How much do the electrons of Bi²²⁺ repel?

The bismuth ion Bi²²⁺ has 61 electrons and a fixed nucleus, with H = Σᵢ(−½∇ᵢ² − 83/rᵢ) + W (continuum, nonrelativistic, atomic units), where W sums 1/rᵢⱼ over 1830 pairs. Bound ⟨W⟩ and ⟨Σ1/rᵢ⟩ in an exact ground state, of energy E.

Bounds are rounded outwards (lower ones down, upper ones up). The gap and percentages come from the printed numbers.

The Hartree–Fock determinant [Kr] 4d¹⁰ 4f¹⁴ 5s ²S gives E ≤ −19909. So for any number t, a lower bound L on H + tW gives, in the ground state, t⟨W⟩ ≥ L − E ≥ L + 19909. Smearing the 61 electrons to Gaussians of width s lowers their repulsion, and their difference from a screening charge (charges q shaped like exp(−r²/a²)) has a positive Coulomb energy. Dropping that square gives Onsager's inequality W ≥ Σᵢu(rᵢ) − D, with u(r) = maxₛ[Σq erf(r/√(a² + s²))/r − 1/(√(2π)s)] and D = ΣΣqq′/√(π(a² + a′²)). That leaves independent electrons, whose lowest levels we add up. At t = 0, (q, a) = (1.8, 0.018), (5.8, 0.051), (16.7, 0.13), (36.5, 0.36) gives D ≤ 6585.75 (the unrounded sum of self-energies near 71.8, 263, 856, 1476 and cross terms near 218, 258, 206, 783, 657, 1797). At a few radii, with one term for each Gaussian and the smeared electron's self-energy last, adding the terms as rounded:

r | best s | u(r) | screened charge 83 − ru
0.01 | 0.012 | 88 + 123 + 144 + 114 − 33 = 436 | 78.6
0.03 | 0.018 | 54 + 110 + 141 + 114 − 22 = 397 | 71.1
0.1 | 0.038 | 18.0 + 56.5 + 117.5 + 110.9 − 10.5 = 292.4 | 53.8
0.3 | 0.090 | 6.0 + 19.3 + 55.3 + 90.9 − 4.4 = 167.1 | 32.9
1 | 0.37 | 1.80 + 5.80 + 16.69 + 36.28 − 1.08 = 59.49 | 23.5

Lower bounds on the filled levels of −½∇² − 83/r + u are 1s² −3024.27, 2s² −532.52, 2p⁶ −515.55, 3s² −144.54, 3p⁶ −136.09, 3d¹⁰ −119.89, 4s² −48.41, 4p⁶ −44.58, 4d¹⁰ −37.37, 4f¹⁴ −27.49, 5s −22.62, so E ≥ −13656.88 − 6585.75 ≥ −20243. That gap, 334 or 1.7% of the upper bound's size, gets divided by t, so t can't be small, while a large t distorts the atom.

The ground state's kinetic energy is |E| (virial theorem), so rescaling it gives the sharper 2|E| − t⟨W⟩ ≤ 2√(|E||L|). As |E| − √(|E||L|) grows with |E| here, 19909 may stand for |E|. The table shows both versions.

t | L | ⟨W⟩, plain | ⟨W⟩, rescaled
−1 | −27694 | ≤ 7785 | ≤ 7145
−0.95 | −27262 | ≤ 7740 | ≤ 7134
−0.7 | −25190 | ≤ 7545 | ≤ 7102
−0.5 | −23645 | ≤ 7472 | ≤ 7151
−0.3 | −22203 | ≤ 7647 | ≤ 7439
−0.2 | −21522 | ≤ 8065 | ≤ 7908
−0.1 | −20868 | ≤ 9590 | ≤ 9478
0.1 | −19647 | ≥ 2620 | ≥ 2628
0.2 | −19084 | ≥ 4125 | ≥ 4168
0.3 | −18562 | ≥ 4490 | ≥ 4568
0.5 | −17643 | ≥ 4532 | ≥ 4668
0.7 | −16889 | ≥ 4314 | ≥ 4491
1 | −15961 | ≥ 3948 | ≥ 4165

At t = −0.7, with u and D multiplied by 0.3, (q, a) = (1.7, 0.017), (6.2, 0.049), (16.7, 0.12), (36.3, 0.25) gives 0.3D ≤ 2564.13 (the unrounded sum of self-energies near 20.3, 93.9, 278, 631 and cross terms near 68.8, 79.3, 83.4, 270, 299, 740) and, per electron, the lower bounds 1s² −3297.20, 2s² −744.57, 2p⁶ −738.60, 3s² −297.86, 3p⁶ −294.42, 3d¹⁰ −287.95, 4s² −155.82, 4p⁶ −153.90, 4d¹⁰ −150.29, 4f¹⁴ −145.35, 5s −95.87, so H + tW ≥ −22625.59 − 2564.13 ≥ −25190. Hence ⟨W⟩ ≤ 2(19909 − √(19909 × 25190))/(−0.7) ≤ 7102.

At t = 0.5, with u and D multiplied by 1.5, (q, a) = (4.4, 0.029), (16.5, 0.11), (23.5, 0.37), (12.3, 1.3) gives 1.5D ≤ 6791.05 (the unrounded sum of self-energies near 399, 1481, 893, 69.6 and cross terms near 1080, 472, 70.4, 1700, 263, 362) and, per electron, the lower bounds 1s² −2908.11, 2s² −450.83, 2p⁶ −427.37, 3s² −96.12, 3p⁶ −85.66, 3d¹⁰ −65.66, 4s² −18.27, 4p⁶ −14.38, 4d¹⁰ −7.49, 5s² −1.96, 5p⁶ −0.89, 7 at the edge of the continuum −0.01, so H + tW ≥ −10851.95 − 6791.05 ≥ −17643. Hence ⟨W⟩ ≥ 2(19909 − √(19909 × 17643))/0.5 ≥ 4668.

So 4668 ≤ ⟨W⟩ ≤ 7102, around the determinant's 6323. The width is 38% of that value and 7.3 times the energy gap, and rescaling removed 17% of the plain interval. The virial theorem also gives 83⟨Σ1/rᵢ⟩ = ⟨W⟩ + 2|E|, so ⟨Σ1/rᵢ⟩ is between (4668 + 39818)/83 ≥ 535 and (7102 + 40486)/83 ≤ 574. The determinant has 2 × 82.5 + 2 × 19.5 + 6 × 19.5 + 2 × 7.6 + 6 × 7.5 + 10 × 7.5 + 2 × 3.4 + 6 × 3.3 + 10 × 3.1 + 14 × 2.9 + 1 × 1.6 ≈ 556, subshell by subshell. The ratio of repulsion to nuclear attraction, ⟨W⟩/(⟨W⟩ + 2|E|), lies between 0.103 and 0.152.